Heat-bath dynamics of a solid-on-solid interface between two walls

Each site of an infinite chain has a height from 0 to 2. A configuration's weight has a factor 1/2 for each step of size 1, 1/4 for each step of size 2 and 2 for each site of height 0. At rate 1 each site is redrawn given all the others. Bound the generator's gap Δ in equilibrium.

All bounds are rounded outwards (lower ones down, upper ones up). The percentage width comes from the printed bounds, as does the percentage after “at least”, which is rounded down.

Minus the generator is H = Σhᵢ, with projectors hᵢ = 1 − (conditional average over site i). In each context, with a dot for that site, the odds of 0:1:2 are
32:4:1 in 0·0
8:4:1 in 0·1 1·0
2:1:1 in 0·2 2·0
2:4:1 in 1·1
1:2:2 in 1·2 2·1
1:2:8 in 2·2

Path coupling gives Δ ≥ κ if a one-site difference between two copies always heals faster, by κ, than it spreads. The difference heals at rate 1, and spreads at the total variation by which it shifts a neighbour's law. When the site beyond is 0, 1, 2, that is:
difference | either side | worst total
0/1 | 120/481, 30/91, 3/10 | 60/91
0/2 | 27/74, 27/65, 21/44 | 21/22
1/2 | 9/52, 9/35, 18/55 | 36/55
So κ = 1 − 21/22 = 1/22.

On 2 free sites (in parentheses) between fixed ones, the slowest blocks of H are
1(00,01,02,10,11,12,20,21,22)2 (and 1 more with this spectrum): eigenvalues 0, 0.596, 0.801, 1.20, 1.40, …
2(00,01,02,10,11,12,20,21,22)2: [[220,−55,−55,−55,0,0,−55,0,0], [−110,341,−55,0,−88,0,0,−88,0], [−110,−55,365,0,0,−40,0,0,−160], [−110,0,0,341,−88,−88,−55,0,0], [0,−44,0,−44,264,−88,0,−88,0], [0,0,−20,−44,−88,312,0,0,−160], [−110,0,0,−55,0,0,365,−40,−160], [0,−44,0,0,−88,0,−20,312,−160], [0,0,−20,0,0,−40,−20,−40,120]]/220, characteristic polynomial x(x − 2)⁴(110x² − 151x + 50)(110x² − 289x + 188), eigenvalues 0, 0.558, 0.815, 1.18, 1.44, …

A short certificate, checked exactly, is M = {h₁,h₂} + ΣᵢΣ_P aᵢ(P) Pᵢ ≥ 0, where h = ΣP, with one projector P for each context:
context | a₁, a₂ | 1 − Σa
0·0, 2·2 | 0.38, 0.37 | 0.25
0·1 | 0.3, 0.45 | 0.25
0·2 | 0.2, 0.55 | 0.25
1·0 | 0.43, 0.32 | 0.25
1·1 | 0.4, 0.35 | 0.25
1·2 | 0.29, 0.46 | 0.25
2·0 | 0.56, 0.19 | 0.25
2·1 | 0.46, 0.29 | 0.25
The anticommutators have total weight 1 at distance 1, as in H², and farther terms commute and have products ≥ 0. So the translates of M add up to at most H² − 0.25H, and Δ ≥ 0.25.

The transfer matrix on 0, 1, 2 is [[8,2,1], [4,4,2], [2,2,4]]/4. From (x − 1)(8x² − 24x + 9) = 0 its top eigenvalue is (6 + 3√2)/4, with left vector (1, 0.4142, 0.2929) and right (1, 0.8284, 0.5858). Unrounded, these give P(00) = 0.516, P(01) = 0.107, P(02) = 0.038, P(10) = 0.107, P(11) = 0.088, P(12) = 0.031, P(20) = 0.038, P(21) = 0.031, P(22) = 0.044.

Upper bounds. A test function Σₓe^(ikx)uₓ gives Δ ≤ f/S, its Dirichlet form over its variance, per site. Below, [w] is 1 where the string w occurs and 0 elsewhere. For u = height at k = 0, f sums probability × rate × |change|² over one direction of each move that contributes: 0(1→0)0 0.05034 × 32/37 × 1; 0(1→0)1 0.04171 × 8/13 × 1; 0(1→0)2 0.01474 × 1/2 × 1; 0(2→0)0 0.01259 × 32/37 × 4; 0(2→0)1 0.01043 × 8/13 × 4; 0(2→0)2 0.01474 × 1/2 × 4; 0(2→1)0 0.01259 × 4/37 × 1; 0(2→1)1 0.01043 × 4/13 × 1; 0(2→1)2 0.01474 × 1/4 × 1; 1(1→0)0 0.04171 × 8/13 × 1; 1(1→0)1 0.03455 × 2/7 × 1; 1(1→0)2 0.01222 × 1/5 × 1; 1(2→0)0 0.01043 × 8/13 × 4; 1(2→0)1 0.008637 × 2/7 × 4; 1(2→0)2 0.01222 × 1/5 × 4; 1(2→1)0 0.01043 × 4/13 × 1; 1(2→1)1 0.008637 × 4/7 × 1; 1(2→1)2 0.01222 × 2/5 × 1; 2(1→0)0 0.01474 × 1/2 × 1; 2(1→0)1 0.01222 × 1/5 × 1; 2(1→0)2 0.004319 × 1/11 × 1; 2(2→0)0 0.01474 × 1/2 × 4; 2(2→0)1 0.01222 × 1/5 × 4; 2(2→0)2 0.01727 × 1/11 × 4; 2(2→1)0 0.01474 × 1/4 × 1; 2(2→1)1 0.01222 × 2/5 × 1; 2(2→1)2 0.01727 × 2/11 × 1. S is the Fourier sum of the covariances at all distances, and both come from unrounded values. The best few distinct bounds from each length of string, with k the best multiple of π/2 or π/3 for each u:
u | mean | covariance at distance 0, 1, … | k | S | f | Δ ≤
height | 0.453 | 0.474, 0.185, 0.0723 | 0 | 1.082 | 0.3473 | 0.321
[0] | 0.660 | 0.224, 0.0798, 0.0298 | 0 | 0.4809 | 0.1722 | 0.359
[2] | 0.113 | 0.100, 0.0314, 0.0109 | 0 | 0.1982 | 0.08038 | 0.406
[0] − [1] | 0.434 | 0.699, 0.202, 0.0670 | 0 | 1.315 | 0.5794 | 0.441
[00] | 0.516 | 0.250, 0.137, 0.0487 | 0 | 0.680 | 0.311 | 0.458
[22] | 0.0442 | 0.0423, 0.0153, 0.00479 | 0 | 0.0878 | 0.0556 | 0.634
[000] | 0.403 | 0.241, 0.152, 0.0835 | 0 | 0.808 | 0.449 | 0.556
[222] | 0.0173 | 0.0170, 0.00645, 0.00234 | 0 | 0.03682 | 0.03155 | 0.857
Optimizing u on 2, 3, 4, 5 sites (6, 18, 54, 162 parameters, 0.2 s) gives Δ ≤ 0.3202, 0.3185, 0.3180, 0.3179 at k = 0.

Lower bounds. Let εₘ be the least nonzero level of m consecutive terms with the worst fixed boundary. Terms more than 1 apart commute, so their products are ≥ 0, and ‖h‖ ≤ 1. Squaring the block and adding its translates, as Knabe did, then gives Δ ≥ (mεₘ − 1)/(m − 1). Gosset and Mozgunov's weights j(m + 1 − j) on the terms give (35/32)(ε₅ − 1/7) at m = 5. More flexibly, a semidefinite program makes Σᵢⱼhᵢhⱼ/(m − |i − j|) − γΣhᵢ/m + Y⊗1 − 1⊗Y ≥ 0 on the block, where Y acts on the excited states of m − 1 terms, within each class of strings that they connect. Over all translates Y cancels and only distant products are missing, so H² ≥ γH and Δ ≥ γ.
m | largest matrix | εₘ ≥ | that boundary | Knabe | Gosset–Mozgunov | unknowns in Y | γ | seconds
2 | 9 | 0.5577 | 2…2 | 0.1154 | 0.1154 | 27 | 0.254 | 0.05
3 | 27 | 0.4189 | 2…2 | 0.128 | 0.165 | 324 | 0.295 | 0.1
4 | 81 | 0.3664 | 2…2 | 0.1552 | 0.198 | 3159 | 0.3114 | 8
5 | 243 | 0.3442 | 2…2 | 0.180 | 0.220 | – | not run | 0.3

What mattered at m = 3. Each version of that inequality is limited by a worst block state (uncertified), whose products at distance 0, 1, … add up to about the best γ, in units of its energy. With Y = 0 it has 25, 50, 25% of its energy on successive terms, whereas Y forces equal shares.
version | % of its energy in the leading contexts | products by distance | γ
Y = 0 | 2·2: 26, 0·2: 17, 2·0: 17, 1·2: 14, the rest: 26 | 1.000, −0.872, 0.002 | 0.130
no products beyond distance 1 | 0·2: 15, 2·0: 15, 1·2: 13, 2·1: 13, the rest: 44 | 1.000, −0.739 | 0.261
full | 0·2: 15, 2·0: 15, 0·0: 13, 0·1: 12, the rest: 45 | 1.000, −0.714, 0.010 | 0.295

So 0.3114 ≤ Δ ≤ 0.3179, a width of 2.0% of the upper bound. The level ε₅ exceeds Δ by at least 8.2%.